Temple and Schur bounds for Ni₂Cu₂ as a butterfly

Sites 1, 2 are Ni²⁺ (s = 1); sites 3, 4 are Cu²⁺ (s = 1/2). H = Σ J Sᵢ·Sⱼ over 5 bonds (model values, cm⁻¹):
J = 40 on 1–3, 1–4, 2–3
J = 30 on 2–4
J = 12 on 1–2
Bound E(S), the lowest energy of total spin S, and find the ground state's spin.

Bounds are rounded outwards (lower ones down, upper ones up), and the squared elements w and the terms of Schur's sum are rounded up. Errors and differences come from the printed numbers.

With S(…) summing spins, H is H₀ = 12 S₁·S₂ + 40 S(1,2)·S(3,4) plus V = −10 S₂·S₄. If S(1,2) and S(3,4) have spins a and b, H₀ has Kambe's levels ε = −14 a(a+1) − 20 b(b+1) + 20 S(S+1) − 24. Also −10 S₂·S₄ ≥ −10×1×(1/2) = −5.

By Weyl, a sector's nth level is at least its nth ε − 5; ρ is this bound for n = 2. Its first Kambe state has ⟨H⟩ = η ≥ E, where each bond of V adds J × projection factors × the dot product of the groups it joins. V's squared elements w to other states follow from 6j symbols, and only nonzero ones are listed. Temple gives E ≥ η − Σw/(ρ − η) if η < ρ. The Schur complement gives E ≥ L if L < ρ and Σ w/(ε − 5 − L) ≤ η − L.

S = 1, 4 multiplets: (a, b) = (2, 1) at ε = −108, (1, 1) at −52, (0, 1) at −24, (1, 0) at −12.
  η = −108 − 10×(1/2)×(1/2)×(−3) = −100.5, and ρ = −57.
  To (1, 1) at −52: w = 10²×5/48 < 10.417
  To (1, 0) at −12: w = 10²×5/24 < 20.834
  Temple: E ≥ −100.5 − 31.251/43.5 ≥ −101.219.
  Schur: L = −100.985 works, as 10.417/43.985 + 20.834/83.985 ≤ 0.23684 + 0.24807 = 0.48491 ≤ 0.485.

S = 0, 2 multiplets: (a, b) = (1, 1) at ε = −92, (0, 0) at −24.
  η = −92 − 10×(1/2)×(1/2)×(−2) = −87, and ρ = −29.
  To (0, 0) at −24: w = 10²×1/2 = 50
  Temple: E ≥ −87 − 50/58 ≥ −87.863.
  Schur: L = −87.85 works, as 50/58.85 ≤ 0.8497 ≤ 0.85.

Diagonalization certifies −100.9610 ≤ E(1) ≤ −100.9609. Errors from that upper end, relative to η − E ≈ −100.5 + 100.9609 = 0.4609, with Schur and Ritz keeping the lowest Kambe states exactly:
  Weyl: ≥ −113 (2612%)
  Temple: ≥ −101.219 (56%)
  1 state: ≥ −100.985 (5.2%), ≤ −100.5 (100%)
  2 states: ≥ −100.978 (3.7%), ≤ −100.703 (56%)
  3 states: ≥ −100.977 (3.5%), ≤ −100.705 (56%)
Second-order perturbation theory, −100.5 − 10.417/56 − 20.834/96 ≈ −100.903, is too high by 13% of η − E.

For other spins Weyl gives E(2) ≥ −33 from (2, 1), E(3) ≥ 87 from (2, 1). So S = 1 is lowest, by between −87.85 + 100.9609 = 13.1109 and −87 + 100.961 = 13.961 cm⁻¹.